Sums of squares for the gap of a qubit chain with a matrix-product ground state

On an infinite chain with the states |0⟩, |1⟩, Ω has amplitudes ⋯A(s₁)A(s₂)⋯, where
A(0) = [[1,1], [2,−1]]
A(1) = [[1,−1], [2,1]]
In H = Σhᵢ, each h projects 3 adjacent sites on the kernel of their density matrix in Ω. Bound the bulk gap Δ.

All bounds are rounded outwards (lower ones down, upper ones up). The percentage after “at least” comes from the printed bounds, and is rounded down.

The entries of A(s₁)A(s₂)A(s₃) give the 3-site states that occur in Ω:
(1,1): 3|000⟩ + 3|001⟩ + 3|010⟩ + 3|011⟩ + 3|100⟩ + 3|101⟩ − 5|110⟩ − 5|111⟩
(1,2): 3|000⟩ − 3|001⟩ + 3|010⟩ − 3|011⟩ − 3|100⟩ + 3|101⟩ + |110⟩ − |111⟩
(2,1): 6|000⟩ + 6|001⟩ − 6|010⟩ − 6|011⟩ + 6|100⟩ + 6|101⟩ + 2|110⟩ + 2|111⟩
(2,2): −3|000⟩ + 3|001⟩ + 3|010⟩ − 3|011⟩ + 3|100⟩ − 3|101⟩ + 5|110⟩ − 5|111⟩
They span 4 of 8 dimensions. Products of length 2 span all 2×2 matrices and 3 sites have exactly 4 zero-energy states. So on any longer stretch those differ only by their end indices, and Ω is the infinite chain's only one. The range of h, split into the parts P that it does not mix, is the orthogonal complement, spanned by these orthogonal vectors (squared norms in brackets):
P₁: φ₁ = |000⟩ − |101⟩ (2); φ₂ = |000⟩ + 3|011⟩ + |101⟩ + 3|110⟩ (20)
P₂: φ₃ = |001⟩ − |100⟩ (2); φ₄ = |001⟩ + 3|010⟩ + |100⟩ + 3|111⟩ (20)

The transfer map E(X) = ΣA(s)XA(s)ᵀ is [[2,0,0,2], [4,0,0,−2], [4,0,0,−2], [8,0,0,2]] on X₁₁,X₁₂,X₂₁,X₂₂. From (x + 2)x²(x − 6) = 0 its top eigenvalue is λ = 6, with left eigenvector L = diag(2, 1) and right R = diag(1, 2). The next in modulus is −2, so the correlation length is 0.910.

Upper bound. Superpose, with phases zˣ = e^(ikx), the states in which site x has B in place of A, where B(0) = e₁₂ − e₂₂, B(1) = 3e₂₂ in matrix units eᵢⱼ. A term of H feels only the copies with B under it, and each φ contributes:
φ | N = ⟨φ|BAA + zABA + z²AAB⟩ | tr(N†LNR)/‖φ‖²
φ₁ | −4ze₁₁ + (3−2z−3z²)e₁₂ + 4ze₂₁ + (6−4z−6z²)e₂₂ | 156 − 108 cos 2k
φ₂ | (12+4z)e₁₁ + (20z+12z²)e₁₂ + (24+8z)e₂₁ + (−20z−12z²)e₂₂ | 1056/5 + (864/5) cos k
φ₃ | −4ze₁₁ + (−3+2z+3z²)e₁₂ + 4ze₂₁ + (−6+4z+6z²)e₂₂ | 156 − 108 cos 2k
φ₄ | (12+4z)e₁₁ + (−20z−12z²)e₁₂ + (24+8z)e₂₁ + (20z+12z²)e₂₂ | 1056/5 + (864/5) cos k
The sum 3672/5 + (1728/5) cos k − 216 cos 2k, over λ³tr(LR) = 864, is the energy per site: 1/5 at k = π. Less their component 1/2 along Ω, copies 0,1,2,3 sites apart overlap by 3/4, 0, −1/12, 1/36, and the Fourier sum of all overlaps is the squared norm per site, 1/2. So Δ ≤ 2/5. The single mode Σₓe^(ikx)(Oₓ − ⟨O⟩)Ω with O = |0⟩⟨1| and k = π gives 6/5. Optimizing B on 1, 2, 3, 4, 5, 6 sites (4, 8, 16, 32, 64, 128 parameters, 0.07 s) gives Δ ≤ 2/5, 2/5, 2/5, 2/5, 2/5, 2/5 at k = π.

A short certificate, checked exactly, is M = (1/2){h₁,h₂} + (1/2){h₂,h₃} + {h₁,h₃} + (3/20)h₁ + (3/10)h₂ + (3/20)h₃ ≥ 0, with h² = h. The anticommutators have total weight 1 at each distance up to 2, as in H², and farther terms commute and have products ≥ 0. So the translates of M add up to at most H² − (2/5)H, and Δ ≥ 2/5.

Lower bounds. Let εₘ be the least nonzero level of m consecutive terms with open ends. Terms more than 2 apart commute, so their products are ≥ 0, and ‖h‖ ≤ 1. Squaring the block and adding its translates, as Knabe did, then gives Δ ≥ (mεₘ − 2²)/(m − 2), which no length below makes positive. More flexibly, a semidefinite program makes Σᵢⱼhᵢhⱼ/(m − |i − j|) − γΣhᵢ/m + Y⊗1 − 1⊗Y ≥ 0 on the block, where Y acts on the excited states of m − 1 terms, within each class of strings that they connect. Over all translates Y cancels and only distant products are missing, so H² ≥ γH and Δ ≥ γ.
m | largest matrix | εₘ ≥ | unknowns in Y | γ | seconds
3 | 16 | 0.5757 | 42 | 0.399999 | 0.02
4 | 32 | 0.5145 | – | not run | <0.01
5 | 64 | 0.4803 | – | not run | <0.01
6 | 128 | 0.4594 | – | not run | 0.02
7 | 256 | 0.4456 | – | not run | 0.06
8 | 512 | 0.4361 | – | not run | 0.3

What mattered at m = 3. Each version of that inequality is limited by a worst block state (uncertified), whose products at distance 0, 1, … add up to about the best γ, in units of its energy. With Y = 0 it has 25, 50, 25% of its energy on successive terms (averaged over degenerate states), whereas Y forces equal shares.
version | % of its energy in the leading parts of h | products by distance | γ
Y = 0 | P₁: 50, P₂: 50 | 1.000, −0.636, ≈0 | 0.363
full | P₁: 50, P₂: 50 | 1.000, −0.600, ≈0 | 0.399999
The best trial state puts 50, 50% of its energy in P₁, P₂.

So Δ = 2/5 exactly. The level ε₈ exceeds Δ by at least 9.0%. A ring of 14 sites has gap 0.400 (uncertified).